The monomer–dimer gas on a three-dimensional net with coordination 6 and 7

The infinite net has sites A, B and C in each cell (r₁,r₂,r₃). The bonds are A–B, A–B(−1,0,0), A–B(−1,0,−1), A–C, A–C(0,0,−1), A–C(−1,0,−1), B–C, B–C(0,−1,0), B–C(1,−1,0), B–C(0,−1,−1) and their translates, where a bare letter means cell 0. Dimers cover bonds, no two sharing a site, with activity z = 2. Bound the pressure p = lim (ln Z)/N per site.

Bounds are rounded outwards (lower ones down, upper ones up), and the gaps between them come from the printed numbers.

By Heilmann–Lieb the matching polynomial's roots are real, with squares x ≤ 4(7 − 1) = 24. So p is the mean of g(x) = ½ ln(1 + 2x), whose derivatives alternate in sign. By Godsil, ⟨xᵏ⟩ counts closed walks of length 2k on the tree of self-avoiding paths.

From A, the paths of 1, 2, … steps number 6, 36, 200, 1092, 6000, and the closed walks of 2, 4, … steps 6, 6² + 6×6 = 72, 6³ + 2×6×36 + 6×6² + 200 = 1064, then 17380 and 301136.
From B or C, the paths of 1, 2, … steps number 7, 39, 218, 1198, 6516, and the closed walks of 2, 4, … steps 7, 7² + 3×5 + 4×6 = 88, 7³ + 2×7×39 + 3×5² + 4×6² + 218 = 1326, then 21882 and 381502.
With two rings of 3 bonds per cell, the mean first departs from that on the tree of all non-reversing paths at k = 3: 3728/3 − 6×2/3 = 3716/3.

For k = 0, 1, …, the moments mₖ = ⟨xᵏ⟩ begin 1, 20/3, 248/3, 3716/3, 61144/3, 1064140/3, 19226252/3, 356779828/3. The means of (24 − x)xᵏ begin 52/3, 232/3, 2236/3, 28040/3, 403316/3, 6313108/3.

A Gauss, Radau or Lobatto rule replaces the spectrum by a few weighted nodes with the same moments up to order K, fixing none, one or both ends of x's range as nodes. The others are the roots of a polynomial that is orthogonal under the weight which vanishes at those ends. The rule integrates a Hermite interpolant of g, whose remainder has one sign, so rules with a node at 0 give lower bounds and the others upper bounds.
K = 1: Lobatto gives (13/18) g(0) + (5/18) g(24), so p ≥ 0.540.
   Gauss gives g(20/3), so p ≤ 1.332.
K = 2: Radau gives (43/93) g(0) + (50/93) g(62/5), so p ≥ 0.873.
   Radau gives (338/381) g(58/13) + (43/381) g(24) ≈ 1.018 + 0.220, so p ≤ 1.238.
K = 3: Lobatto gives 0.3879 g(0) + 0.5587 g(559/58) + (89/1666) g(24) ≈ 0 + 0.8407 + 0.1040, so p ≥ 0.944.
   Gauss, from the roots of 86x² − 1547x + 3204, gives 0.6762 g(2.388) + 0.32383 g(15.600) ≈ 0.5929 + 0.5622, so p ≤ 1.156.
K = 4: Radau, from the roots of 801x² − 18832x + 84691, gives 0.2994 g(0) + 0.487944 g(6.05832) + 0.21261 g(17.452) ≈ 0 + 0.6280 + 0.3807, so p ≥ 1.008.
   Radau, from the roots of 3903x² − 58708x + 94099, gives 0.6007 g(1.824) + 0.3721 g(13.22) + 0.02717 g(24) ≈ 0.4615 + 0.6162 + 0.0529, so p ≤ 1.131.
K = 5: Lobatto, from the roots of 94099x² − 1929492x + 7223311, gives 0.2661 g(0) + 0.45889 g(4.928) + 0.26069 g(15.58) + 0.014355 g(24) ≈ 0 + 0.547 + 0.452 + 0.028, so p ≥ 1.027.
   Gauss, from the roots of 76081x³ − 2208084x² + 15588005x − 15624088, gives 0.4920 g(1.197) + 0.35949 g(9.2239) + 0.14847 g(18.602) ≈ 0.3006 + 0.5334 + 0.2704, so p ≤ 1.105.

Gaps are relative to the last row's midpoint, p ≈ 1.07, and K = 9 is skipped.
K | p ≥ | p ≤ | gap/p
6 | 1.047 | 1.096 | 4.6%
7 | 1.053 | 1.086 | 3.1%
8 | 1.061 | 1.083 | 2.1%
10 | 1.0668 | 1.0763 | 0.89%
These rules and 10 exact moments took 2 s. The Mayer series begins 20/3 − 248/3 + 14864/9 − 122288/3 ≈ −39187, with growing terms. Over a range of z, K = 8 gives:
z | p ≥ | p ≤
1/2 | 0.5927 | 0.5942
1 | 0.8139 | 0.8205
2 | 1.061 | 1.083
4 | 1.325 | 1.374
8 | 1.600 | 1.687
20 | 1.971 | 2.123

The covered share of the sites is ρ = ⟨zx/(1 + zx)⟩. Its derivatives in x alternate too, and the rules without the top node are Padé approximants. These are the first few.
ρ ≤ 20z/(3 + 20z) ≤ 0.9303
ρ ≥ 100z/(15 + 186z) ≥ 0.5167
ρ ≤ (1720z + 9612z²)/(258 + 4641z + 9612z²) ≤ 0.8729
ρ ≥ (16020z + 177992z²)/(2403 + 56496z + 254073z²) ≥ 0.6574
ρ ≤ (1521620z + 25293592z² + 46872264z³)/(228243 + 6624252z + 46764015z² + 46872264z³) ≤ 0.8327
K = 10 gives 0.756 ≤ ρ ≤ 0.789. The Bethe approximation, which ignores rings, gives p ≈ 1.0720, and that is not excluded by the bounds.